Spin conditions in density-matrix bounds: SnF⁻ at 2.4 Å, (10e, 7o)

The bond is stretched from 2.04 to 2.4 Å. H is the Coulomb Hamiltonian of 10 electrons in the 7 natural orbitals of a CASSCF/def2-SVP (core potential on Sn) solution, averaged equally over ³A₂ and ¹A₁, with 11 inner orbitals (6 a₁, 1 a₂, 2 b₁, 2 b₂) kept full. This finite model is defined by its integrals in double precision, and its lower bounds say nothing about the continuum.

Orbitals (C2v labels; main atomic weights):
1 (a₁): Sn 5sσ
2 (b₁), 3 (b₂): F 2pπ
4 (a₁): σ; F 2p 83%, Sn 5p 13%
5 (b₁), 6 (b₂): Sn 5pπ
7 (a₁): σ*; Sn 5p 56%, F 2p 9%, non-valence 30%

The determinant Φ with occupations |2222110⟩ and unpaired spins up lies at −312.7168 hartree. E is H's lowest triplet eigenvalue, in millihartree (mEh) from there, and −E will be called the correlation energy. How much does each way of imposing the spin tighten the lower bound, and can the bounds order the triplet and the singlet of this H?

Energy bounds are rounded outwards (lower ones down, upper ones up). The gaps and percentages that follow come from the printed numbers, and are rounded up where marked ≤.

⟨H⟩ is linear in the one- and two-electron density matrices (the moments), so its minimum under conditions that every state obeys is a lower bound, here certified in interval arithmetic. The minimizing moments are called the optimum. With annihilators a, occupations n = a†a and their total N, ⟨B†B⟩ ≥ 0 for any linear combination B of monomials aa (D), a†a† (Q) or a†a (G). For aaa (T1) or a†aa (T2), the three-electron terms cancel in ⟨B†B + BB†⟩ ≥ 0. T2′ is ⟨B†B + CC†⟩ ≥ 0, where C is of type a†aa and B adds single annihilators to it.

Full CI (56 ³A₂ functions) gives a state Ψ with the leading weights |2222110⟩ 0.983, |2220112⟩ 0.013, |2121211⟩ 0.0014, |2211121⟩ 0.0014, |0222112⟩ 0.00028, |2221111⟩ 0.00023 and occupations 1.999, 1.998, 1.998, 1.970, 1.002, 1.002, 0.031. Ψ proves E ≤ −26.813 and is numerically exact, so a lower bound's gap to that is its own slack. The lowest singlet (¹A₁, led by |2222200⟩ 0.491, |2222020⟩ 0.491) is at most 6.320 and the lowest quintet (⁵A₂, led by |2221111⟩ 0.964, |1222111⟩ 0.024) is at most 500.7.

With only ⟨X(N − 10)⟩ = 0, for X = 1 or a†a, every spin is admitted. ⟨X(S_z − 1)⟩ = 0 admits every S ≥ 1. ⟨S²⟩ = 2 on spin-averaged moments admits mixtures, such as 2/3 singlet and 1/3 quintet (2/3×0 + 1/3×6 = 2). Those trial states give 2/3×6.320 + 1/3×500.7 ≈ 171.1, which is above E, so this mixture does no harm. One can also fix ⟨S²⟩ together with any S_z of the triplet. In the top component, S_z = 1, which is Ψ's and has 6 ↑ and 4 ↓ electrons, ⟨S₋S₊⟩ = 2 − 1×2 = 0, so ⟨XS₊⟩ = 0 as well.

Lower bounds on E, with gaps over the correlation energy (– was not run):
imposed | moments | DQG | DQG+T1 | DQG+T1+T2′ | seconds | ⟨S²⟩ at DQG
no spin | 209 | −28.158 (5.0%) | −27.586 (2.9%) | −26.842 (0.11%) | 0.2/0.3/1.2 | 2.00
S², averaged | 209 | −28.158 (5.0%) | −27.564 (2.8%) | −26.841 (0.10%) | 0.1/0.3/1.2 | 2.00
S_z = 1 alone | 503 | −27.078 (0.99%) | −26.946 (0.50%) | – | 0.5/0.8 | 2.00
S², S_z = 0 | 503 | −28.003 (4.4%) | −27.480 (2.5%) | – | 0.4/0.8 | 2.00
S², S_z = 1, S₊ | 503 | −27.070 (0.96%) | −26.944 (0.49%) | −26.814 (≤ 0.0038%) | 0.4/0.8/5.6 | 2.00

The top component closes 81% of the averaged DQG gap.

Even in the top component, the DQG optimum violates T1, for example on orbitals 1 [Sn 5sσ], 4 [σ] and 7 [σ*]. For B = a₇↓a₄↓a₁↓ (braces are anticommutators), {B†, B} = n₁↓n₄↓n₇↓ + (1−n₁↓)(1−n₄↓)(1−n₇↓) = 1 − n₁↓ − n₄↓ − n₇↓ + n₁↓n₄↓ + n₁↓n₇↓ + n₄↓n₇↓ has the mean 0.00019 in Ψ, but −0.00014 in that optimum. Alone, this inequality gives E ≥ −27.060, closing 3.9% of the gap.

There too, the DQG optimum violates T2, for example on orbitals 1 [Sn 5sσ], 4 [σ] and 7 [σ*]. Take B₁ = a†₇↑a₇↓a₁↓ and B₂ = a†₇↑a₇↓a₄↓.
rounded mean of | Ψ | DQG
{B₁†, B₁} = n₁↓(1−n₇↑)n₇↓ + (1−n₁↓)n₇↑(1−n₇↓) = n₇↑ − n₁↓n₇↑ + n₁↓n₇↓ − n₇↑n₇↓ | 0.00124 | 0.00107
{B₂†, B₂} = n₄↓(1−n₇↑)n₇↓ + (1−n₄↓)n₇↑(1−n₇↓) | 0.00027 | 0.00002
{B₁†, B₂} = [(1−n₇↑)n₇↓ − n₇↑(1−n₇↓)]a†₁↓a₄↓ = −(n₇↑ − n₇↓)a†₁↓a₄↓ | −0.00039 | −0.00054
In the last column the cross term's size exceeds the Cauchy–Schwarz limit √(0.00107×0.00002) = 0.00015. For B = B₁ + 2B₂, ⟨B†B + BB†⟩ = 0.00107 + 4×0.00002 − 4×0.00054 = −0.00101, against 0.00076 in Ψ. Alone, this 2×2 block gives E ≥ −27.052, closing 7.0% of the gap.

With averaged moments, the DQG optimum violates T1, for example on orbitals 4 [σ], 5 [Sn 5pπ] and 7 [σ*]. Take B₁ = a₇↑a₅↑a₄↓ and B₂ = a₇↑a₅↓a₄↑.
rounded mean of | averaged Ψ | DQG
{B₁†, B₁} = n₄↓n₅↑n₇↑ + (1−n₄↓)(1−n₅↑)(1−n₇↑) = 1 − n₄↓ − n₅↑ − n₇↑ + n₄↓n₅↑ + n₄↓n₇↑ + n₅↑n₇↑ | 0.0018 | 0.0010
{B₂†, B₂} = n₄↑n₅↓n₇↑ + (1−n₄↑)(1−n₅↓)(1−n₇↑) | 0.0004 | 0.0001
{B₁†, B₂} = [n₇↑ + (1−n₇↑)]a†₄↓a†₅↑a₅↓a₄↑ = a†₄↓a†₅↑a₅↓a₄↑ | −0.0001 | 0.0017
In the last column the cross term's size exceeds the Cauchy–Schwarz limit √(0.0010×0.0001) = 0.0003. For B = B₁ − B₂, ⟨B†B + BB†⟩ = 0.0010 + 0.0001 − 2×0.0017 = −0.0023, against 0.0024 in the averaged Ψ.

The singlet is bounded with averaged moments and ⟨S²⟩ = 0. With the top component's bounds and the two trial energies, that encloses its height above the triplet.
conditions | singlet ≥ | at least | at most
DQG | 5.513 | 5.513 − (−26.813) = 32.326 | 6.320 − (−27.070) = 33.390
DQG+T1 | 5.785 | 5.785 − (−26.813) = 32.598 | 6.320 − (−26.944) = 33.264
DQG+T1+T2′ | 6.301 | 6.301 − (−26.813) = 33.114 | 6.320 − (−26.814) = 33.134
DQG proves that the triplet is the lower of the two in these orbitals, and the last rung pins the splitting to a width of 0.020, or 0.060% of the trial energies' difference.